Second-order bounds on the Si–Br spin correlation in SiBr

SiBr has a bond of 2.25 Å, with z pointing from Si to Br. Ĥ is the Coulomb Hamiltonian of 11 electrons (38 more are frozen) in 8 orbitals: 10σ² 11σ² 5π⁴ 12σ² 6π¹ of Hartree–Fock (ROHF) in cc-pVTZ, and the 2 virtual combinations closest to the STO-3G space. Its rounded integrals define a finite-basis problem, not the continuum one. Energies are in Eh, with totals counted from E(ROHF) = −2861.391 Eh. The spin-averaged Fock levels are 10σ −1.015 (91% on Br), 11σ −0.610 (61% on Si), 5π −0.439/−0.437, 12σ −0.411 (57% on Si), 6π −0.112/0.112 and 13σ 0.276 (73% on Si). Percentages are uncertified weights of orbitals on atoms and, below, of vectors in excitations i → a of the ROHF determinant (only the largest are listed).

ψ is the lowest of 252 ²B₁ states (in C₂v), and A is the Si–Br spin correlation, the scalar product of the valence spins on the two atoms. Operators are projected on these states. Atomic orbitals are the valence STO-3G functions, projected on the active orbitals and Löwdin-orthogonalized. Enclose ⟨A⟩ in ψ with a width quadratic in the error of the trial states φ: configuration interaction truncated by excitation rank. A sharp floor under the second level may be used. Bounds are rounded outwards. Widths are taken from the printed bounds; other table entries, intermediate steps and diagnostics use unrounded values.

As exceptions, shares of the width and ratios quoted in the text come from the printed numbers. The bound s on the sine of φ's angle to ψ is rounded up.

On the ²B₁ states, verified factorizations give A₋ = −2.5 ≤ A ≤ A₊ = 0. The second ²B₁ level (90% 5π → 6π), rounded down, is β = 0.213. A verified Cholesky factorization of Ĥ − β plus a rank-one term proves that only ψ lies below it (this step needs the whole matrix, and is not timed below). Let E and a be the means in φ, r = (Ĥ − E)φ, σ = ‖r‖ and f = (A − a)φ. By Temple and Eckart, the sine of φ's angle to ψ is at most s = σ/√(σ² + (β − E)²).

For x ⊥ φ, subtracting [Ĥ, |x⟩⟨φ| − |φ⟩⟨x|] from A leaves ⟨A⟩ unchanged since ψ is an eigenstate (the hypervirial theorem). In φ, the mean becomes a′ = a − 2⟨r, x⟩ and the spread ρ = ‖f − Kx‖, where K is Ĥ − E projected off φ. Splitting ψ along and across φ then puts ⟨A⟩ between a′ ∓ 2sρ + s²(A∓ − a′ ∓ 2σ‖x‖), and solving Kx ≈ f removes the term linear in s.

CISDT has E = −0.0264 and σ = 0.02031, so s = 0.02031/√(0.02031² + 0.2394²) ≈ 0.0846. It has a = −0.4437, ‖f‖ = 0.5784 and ⟨r, f⟩ = 0.000648. On f, K has mean 0.68989 and root mean square 0.79860, so the best multiple is x = (0.68989/0.79860²) f = 1.08 f, with ρ = 0.5784×√(1 − (0.68989/0.79860)²) ≈ 0.291. With x minimizing ρ among m vectors f, Kf, …:
m | ms | ρ | ‖x‖ | a′ | 2sρ | lower | upper
0 | – | 0.578 | 0 | −0.4437 | 0.0978 | −0.56 | −0.34
1 | 1 | 0.291 | 0.626 | −0.4451 | 0.0493 | −0.51 | −0.39
2 | 5 | 0.160 | 0.963 | −0.4451 | 0.0270 | −0.488 | −0.414
4 | 9 | 0.0543 | 1.21 | −0.4450 | 0.00918 | −0.470 | −0.432
8 | 13 | 0.0116 | 1.27 | −0.4450 | 0.00197 | −0.462 | −0.439
16 | 18 | 0.000440 | 1.28 | −0.4449 | 7.45×10⁻⁵ | −0.461 | −0.441

At m = 16 the bounds are −0.4449 − 7.45×10⁻⁵ − 0.00715×(2.055 + 0.052) and −0.4449 + 7.45×10⁻⁵ + 0.00715×(0.445 + 0.052). The two terms in ρ are then 0.74% of the width, against 89% at m = 0. The last x is 52% 5π → 6π, 23% 12σ → 13σ and 7.4% 11σ → 13σ, and its largest contributions to a′ − a are −0.00088 (11σ² 12σ² → 6π² 13σ²) and −0.00015 (10σ 11σ 12σ² → 6π² 13σ²).

Diagonalization gives −0.44493, from which these errors are counted. Each row uses the first m within 15% of its best width, and the last column divides its width by 0.0735, the distance from ROHF's −0.3714 to the uncertified true −0.4449 (A₋ or A₊ marks a bound no better than that):
φ | dimension | σ | s | error of a | of the last a′ | width at m = 0 | m used | lower | upper | relative width
ROHF | 1 | 0.158 | 0.596 | 0.074 | −0.0044 | 1.8 | 4 | −1.4 | A₊ | 19
CIS | 10 | 0.157 | 0.592 | 0.061 | −0.0044 | 1.8 | 4 | −1.4 | A₊ | 19
CISD | 57 | 0.0393 | 0.163 | 0.0025 | 0.00012 | 0.45 | 8 | −0.507 | −0.426 | 1.1
CISDT | 152 | 0.0203 | 0.0846 | 0.0012 | −1.2×10⁻⁵ | 0.22 | 16 | −0.461 | −0.441 | 0.27
CISDTQ | 234 | 0.00277 | 0.0116 | 8.4×10⁻⁶ | −5.8×10⁻⁸ | 0.028 | 16 | −0.44522 | −0.44486 | 0.0049

From CIS to CISDTQ, s falls 51-fold, the plain width 64-fold and the corrected one 3900-fold. The ROHF value, −0.371394, is first excluded by CISD, and CISDTQ proves that correlation in this space lowers ⟨A⟩ by 0.07346 to 0.07383. ⟨A⟩ is negative, as CISD is the first to prove.

Changing Si–Br from 2.25 Å, with new orbitals, CISDTQ gives:
Si–Br | ROHF | range | s | m | ρ | a′ | lower | upper
2.00 Å | −0.425 | [−2.5, 0] | 0.011 | 16 | 0.00024 | −0.48842 | −0.48864 | −0.48836
2.60 Å | −0.308 | [−2.5, 0] | 0.015 | 16 | 0.00055 | −0.39680 | −0.39728 | −0.39669
3.00 Å | −0.249 | [−2.5, 0] | 0.018 | 16 | 0.00096 | −0.35397 | −0.35465 | −0.35382
3.60 Å | −0.183 | [−2.5, 0] | 0.016 | 16 | 0.0013 | −0.29937 | −0.29996 | −0.29925

So ⟨A⟩ rises at each step from 2.00 Å to 3.60 Å.